Bottom of the lowest band, from local energies, in an orthorhombic lattice with space group Pbca

A particle in the infinite continuum has H = −∇² + V, where

V = 15 C₁ + 6 C₂ + 5 C₃
C₁ = cos x cos y cos z
C₂ = sin 2x sin y
C₃ = sin 2y sin z

The coordinates are the phases bᵢ·r of the cell's reciprocal basis, so ∇² = ∂x² + 1.5∂y² + 2∂z², with energies in units of ħ²b₁²/2m. Reciprocal vectors G = (h, j, l) have integer entries, and |G|² = h² + 1.5j² + 2l². Bound the least energy E₀, which is measured from V's mean.

Bounds are rounded outwards (lower ones down, upper ones up). Percentages come from the printed numbers.

Term by term V ≥ −(15×1 + 6×1 + 5×1) = −26, and subdividing the cell proves V ≥ v = −15.1. To improve on E₀ ≥ −15.1, write H = (∇ + ∇S)†·(∇ + ∇S) + ε, with S real and periodic. Here ε = V + ∇²S − |∇S|² is the local energy of exp(−S). The first term is nonnegative and annihilates exp(−S), so min ε ≤ E₀ ≤ max ε (Barta).

Build S from C₁, C₂ and C₃. Each symmetrized wave C below has −∇²C = tC, so its coefficient in ∇Cᵢ·∇Cⱼ is that in CᵢCⱼ times (tᵢ + tⱼ − t)/2.

wave | t | size at most
C₁ | 4.5 | 1
C₂ | 5.5 | 1
C₃ | 8 | 1
C₄ = cos 2x | 4 | 1
C₅ = cos 2y | 6 | 1
C₆ = sin 2x cos y sin z | 7.5 | 1
C₇ = cos 2z | 8 | 1
C₈ = sin x sin 2y cos z | 9 | 1
C₉ = cos 2x cos 2y | 10 | 1
C₁₀ = cos x sin y sin 2z | 10.5 | 1
C₁₁ = cos 2x cos 2z | 12 | 1
C₁₂ = cos 2y cos 2z | 14 | 1
C₁₃ = cos 4x | 16 | 1
C₁₄ = sin 3x sin 2y cos z | 17 | 1
C₁₅ = cos 2x cos 2y cos 2z | 18 | 1
C₁₆ = sin 2x cos 3y sin z | 19.5 | 1
C₁₇ = cos 4x cos 2y | 22 | 1
C₁₈ = cos x sin 3y sin 2z | 22.5 | 1
C₁₉ = cos 4y | 24 | 1
C₂₀ = cos 4y cos 2z | 32 | 1

C₁² = 1/8 + (1/8) C₄ + (1/8) C₅ + (1/8) C₇ + (1/8) C₉ + (1/8) C₁₁ + (1/8) C₁₂ + (1/8) C₁₅, so |∇C₁|² = 9/16 + (5/16) C₄ + (3/16) C₅ + (1/16) C₇ − (1/16) C₉ − (3/16) C₁₁ − (5/16) C₁₂ − (9/16) C₁₅
C₁C₂ = (1/4) C₈ + (1/4) C₁₄, so ∇C₁·∇C₂ = (1/8) C₈ − (7/8) C₁₄
C₁C₃ = (1/4) C₁₀ + (1/4) C₁₈, so ∇C₁·∇C₃ = (1/4) C₁₀ − (5/4) C₁₈
C₂² = 1/4 − (1/4) C₅ − (1/4) C₁₃ + (1/4) C₁₇, so |∇C₂|² = 11/8 − (5/8) C₅ + (5/8) C₁₃ − (11/8) C₁₇
C₂C₃ = (1/2) C₆ − (1/2) C₁₆, so ∇C₂·∇C₃ = (3/2) C₆ + (3/2) C₁₆
C₃² = 1/4 − (1/4) C₇ − (1/4) C₁₉ + (1/4) C₂₀, so |∇C₃|² = 2 − C₇ + C₁₉ − 2 C₂₀

For S = s₁C₁ + s₂C₂ + s₃C₃, ε has mean −0.5625 s₁² − 1.375 s₂² − 2 s₃², and its terms include C₁ times 15 − 4.5 s₁, C₂ times 6 − 5.5 s₂ and C₃ times 5 − 8 s₃.

The coefficients 10/3, 12/11 and 0.625 would make ∇²S cancel V. Tuned for a term-by-term estimate, S = 0.7 C₁ + 0.38 C₂ + 0.3 C₃ gives
ε = −0.654175 + 11.85 C₁ + 3.91 C₂ + 2.6 C₃ − 0.153125 C₄ − 0.001625 C₅ − 0.342 C₆ + 0.059375 C₇ − 0.0665 C₈ + 0.030625 C₉ − 0.105 C₁₀ + 0.091875 C₁₁ + 0.153125 C₁₂ − 0.09025 C₁₃ + 0.4655 C₁₄ + 0.275625 C₁₅ − 0.342 C₁₆ + 0.19855 C₁₇ + 0.525 C₁₈ − 0.09 C₁₉ + 0.18 C₂₀.
The waves add up to at most 21.531 in size, so E₀ ≥ −22.19, which is no better than v.

Tuned for the true minimum, S = 1.6 C₁ + 0.41 C₂ + 0.32 C₃ gives
ε = −1.8759375 + 7.8 C₁ + 3.745 C₂ + 2.44 C₃ − 0.8 C₄ − 0.3749375 C₅ − 0.3936 C₆ − 0.0576 C₇ − 0.164 C₈ + 0.16 C₉ − 0.256 C₁₀ + 0.48 C₁₁ + 0.8 C₁₂ − 0.1050625 C₁₃ + 1.148 C₁₄ + 1.44 C₁₅ − 0.3936 C₁₆ + 0.2311375 C₁₇ + 1.28 C₁₈ − 0.1024 C₁₉ + 0.2048 C₂₀.
Subdivision proves −8.53 ≤ ε ≤ 7.9 everywhere.

Since min ε is concave in S, it can be maximized numerically, and then proved by subdivision. The listed waves join S in order of their terms' sizes in the last ε above. The shortfall is measured from the upper end of −6.628 ≤ E₀ ≤ −6.627, which Ritz's method and a Schur complement give in 467 fully symmetric functions (the ground state is positive, so it has that symmetry).

waves in S | rounded coefficients of C₁, C₂, C₃ | E₀ ≥ | relative shortfall | time
C₁, C₂ and C₃ | 1.6, 0.41, 0.32 | −8.52 | 29% | 0.2 s
+ C₁₅, C₁₈ | 1.9, 0.40, 0.41 | −8.01 | 21% | 1.4 s
+ C₄, C₁₂, C₁₄ | 2.0, 0.46, 0.42 | −7.74 | 17% | 5.8 s
+ C₅, C₆, C₁₀, C₁₁, C₁₆ | 2.1, 0.61, 0.39 | −7.31 | 10% | 0.6 s
+ C₇, C₈, C₉, C₁₃, C₁₇, C₁₉, C₂₀ | 2.1, 0.59, 0.41 | −7.14 | 7.7% | 0.8 s
+ 20 more from the previous row's ε | 2.4, 0.66, 0.43 | −6.86 | 3.5% | 1.6 s

Add one wave to C₁, C₂ and C₃ and optimize again, for six of the 17 others. C₄ with a rounded coefficient of −0.11 gives E₀ ≥ −8.28 (removing 13% of the shortfall), C₁₁ with 0.011 gives −8.46 (3.2%), C₁₂ with 0.057 gives −8.12 (21%), C₁₄ with −0.078 gives −8.47 (2.6%) and C₁₅ with 0.055 gives −8.13 (21%). C₁₈ removes little or nothing.

Second-order perturbation theory gives −15²×(1/8)/4.5 − 6²×(1/4)/5.5 − 5²×(1/4)/8 ≈ −8.668, which is provably too low, by about 31% of |E₀|.